A Delsarte–Yudin test of an extended cyclic code of length 9 and dimension 3 over GF(3) as a ground state of 1/r⁶ on S¹⁷

N = 27 classical particles lie on the unit sphere in ℝ¹⁸, and r is the chord between two. The energy E sums 1/r⁶ over all 351 pairs, and E₀ is its minimum. The candidate is the sequences of length 8 over GF(3) that obey the linear recurrence with characteristic polynomial z³ + z² + 1, each followed by its sum, with each symbol replaced by a vertex of an equilateral triangle centred at 0 and the whole vector normalized.

Bounds are rounded outwards (lower ones down, upper ones up). Unlike other decimals, differences from a bound (also as percentages) use its printed value.

Words that differ in w places have the inner product 1 − (1/6)w. The code is linear, and listing it gives each word's partners as 24 at w = 6, 2 at w = 9.

With t = x·y = 1 − r²/2, a pair has f(t) = 1/(2 − 2t)³. The zonal polynomials of S¹⁷ are P₁ = t, P₂ = (18t² − 1)/17, P₃ = (20t³ − 3t)/17, … Decimals are calculated from unrounded values, and then rounded.
t | partners n | f | P₂ | P₃
−1/2 | 2 | 1/27 | 7/34 | −1/17
0 | 24 | 1/8 | −1/17 | 0
So E/N = ½ Σ n f = 83/54. The candidate's structure factors S_k = 1 + Σ n P_k are S₁ = 0, S₂ = 0, S₃ = 15/17, so it's a 2-design. Any configuration's S_k are sums of squares, and for h = Σ c_k P_k,
2E/N = 27c₀ − h(1) + Σ n (f − h) + Σ_(k≥1) c_k S_k.
A bound needs h ≤ f and c₁, c₂, … ≥ 0.

Interpolating f at its own −1/2, −1/2, 0, 0 gives Newton coefficients 1/27, 2/27, 11/54, 7/18, and h = 307/1944 + (13/30) P₁ + (136/243) P₂ + (119/360) P₃. It proves E₀/N ≥ 1.3912, and misses the candidate by (c₃S₃)/2 ≈ 0.146.

In an ideal 2-design, the 26 partners would have Σt = −1, Σt² = 1/2. Radau quadrature puts them at −1 and the root of 50t + 1, with weights 0.49, 25.51. The divided differences of f at −1, −1/50, −1/50 are
order 0: 1/64, 15625/132651, 15625/132651
order 1: 0.10425, 0.346442
order 2: 0.247134
Newton's products expand as
t + 1 = 1 + P₁
(t + 1)(t + 1/50) = 17/225 + (51/50) P₁ + (17/18) P₂
So h = 0.138548 + 0.356327 P₁ + 0.233405 P₂. The slack f − h = (625/36081072)(t + 1)(t + 1/50)²(26269 − 37068t + 14267t²)/(1 − t)³ is nonnegative on [−1, 1). Hence E₀/N ≥ (27c₀ − h(1))/2 ≈ (27 × 0.138548 − 0.72828)/2, and
1.5062 ≤ E₀/N ≤ 1.5371.

These bounds differ by 0.0309, which is 3.1% of the 1.01 saved over random positions. Of the slack, 92.9% comes from t = −1/2 and 7.1% from t = 0. The candidate is not a ground state: numerical descent reaches a verified E/N ≤ 1.5293, which is below the candidate's E/N by 0.00774, or 25% of the gap. So 1.5062 ≤ E₀/N ≤ 1.5293.

Lower degrees give 1.451 (degree 1, contacts at −0.038).